Ground-state energy of soft matter in 3 dimensions with the soft-core repulsion 1/(1 + (r/0.7)⁸)

Identical classical particles lie in 3 dimensions at mean density 1, with the pair energy v(r) = 1/(1 + (r/0.7)⁸). They may coincide. Bound e₀, the infimum of the energy per particle e over all periodic configurations, with any cell and any number of particles in it.

Bounds are rounded outwards (lower ones down, upper ones up). Unless stated otherwise, gaps come from the printed bounds, and shares of the gap are rounded so that they add up.

Poisson summation gives, for any smooth and rapidly falling radial h,
e = [ĥ(0) − h(0)]/2 + ½ Σ n (v − h)(r) + ½ Σ m ĥ(k),
where n is the mean number of partners at distance r, m ≥ 0 is the Bragg intensity at |k| > 0 (1 for each reciprocal vector of a lattice), and transforms use exp(−2πik·x). The first term is Cohn and Kumar's bound if h ≤ v and ĥ ≥ 0. Numerically v̂(0) = 1.832, and v̂ dips to −0.068 at k = 1.23, so h = v isn't allowed. The bcc crystal has its first Bragg shell at 1.122, and putting that at the dip would take (1.122/1.23)³ = 0.76 particles per site.

The best trial crystal from a wider scan, and four of its rivals, with each pair on a site costing v(0) = 1. Both v and e use the unrounded r, and e covers all shells, with the tail bounded.
crystal | per site | first three r (n) on other sites | v(r) | e, at most
fcc | 1 | 1.122 (12), 1.587 (6), 1.944 (24) | 0.0224, 0.00143, 0.000282 | 0.14337
ideal hcp | 1 | 1.122 (12), 1.587 (6), 1.833 (2) | 0.0224, 0.00143, 0.000452 | 0.14338
bcc | 1 | 1.091 (8), 1.26 (6), 1.782 (12) | 0.0279, 0.00900, 0.000567 | 0.14512
fcc | 2 | 1.414 (24), 2 (12), 2.449 (48) | 0.00359, 0.000225, 4.45×10⁻⁵ | 0.546
ideal hcp | 2 | 1.414 (24), 2 (12), 2.309 (4) | 0.00359, 0.000225, 7.12×10⁻⁵ | 0.546

A certificate of degree 3. With x = πr² and y = πk², the transform takes x, x², x³ times e⁻ˣ to 1.5 − y, 3.75 − 5y + y², 13.125 − 26.25y + 10.5y² − y³ times e⁻ʸ. So
h = (0.419 + 0.108x + 0.0611x² − 0.0104x³) e⁻ˣ has
ĥ = (0.673625 − 0.1405y − 0.0481y² + 0.0104y³) e⁻ʸ.
Interval arithmetic proves h ≤ v and ĥ ≥ 0. It's nearly tight at r = 1.16 (v = 0.01728, h = 0.01724) and k = 1.16 (ĥ = 8.4×10⁻⁵). With ĥ(0) = 0.67363 it gives e₀ ≥ 0.127.

Higher degrees, verified in the same way, with the best of five widths. Gaps are relative to the upper bound. The shells (uncertified) are the first with a weight over 0.001 in the relaxed optimum, the cheapest n, m ≥ 0 that obey Poisson's formula to that degree. No configuration need have them.
degree | x/πr² | r (n) | k (m) | lower bound | gap | seconds (for that width)
3 | 1 | 1.158 (14.6) | 1.158 (14.6) | 0.1281 | 11% | 0.04
7 | 0.5 | 1.146 (13.7), 1.942 (36.3), 2.699 (72.4) | 1.148 (13.9) | 0.13599 | 5.1% | 0.09
15 | 0.5 | 1.142 (13.4), 1.878 (26.1), 2.277 (24.8) | 1.142 (13.4), 1.884 (27.7) | 0.13740 | 4.2% | 0.2
27 | 0.5 | 1.142 (13.4), 1.871 (24.9), 2.245 (23.9) | 1.142 (13.4), 1.871 (24.9) | 0.13749 | 4.1% | 0.2
41 | 0.5 | 1.142 (13.4), 1.871 (24.9), 2.243 (23.7) | 1.142 (13.4), 1.871 (24.9) | 0.13750 | 4.1% | 0.4
So 0.13750 ≤ e₀ ≤ 0.14337.

The gap, from unrounded values, shell by shell in the best trial state:
shell | n or m | share of gap
r = 1.122 | 12 | 7.6%
r = 1.587 | 6 | 29.8%
r = 1.944 | 24 | 1.1%
k = 1.091 | 8 | 22.0%
k = 1.26 | 6 | 34.8%
k = 1.782 | 12 | 2.6%
Farther shells supply 2.1%.

The last h also proves e₀ ≥ 0.359845ρ − 0.222345 at every density ρ.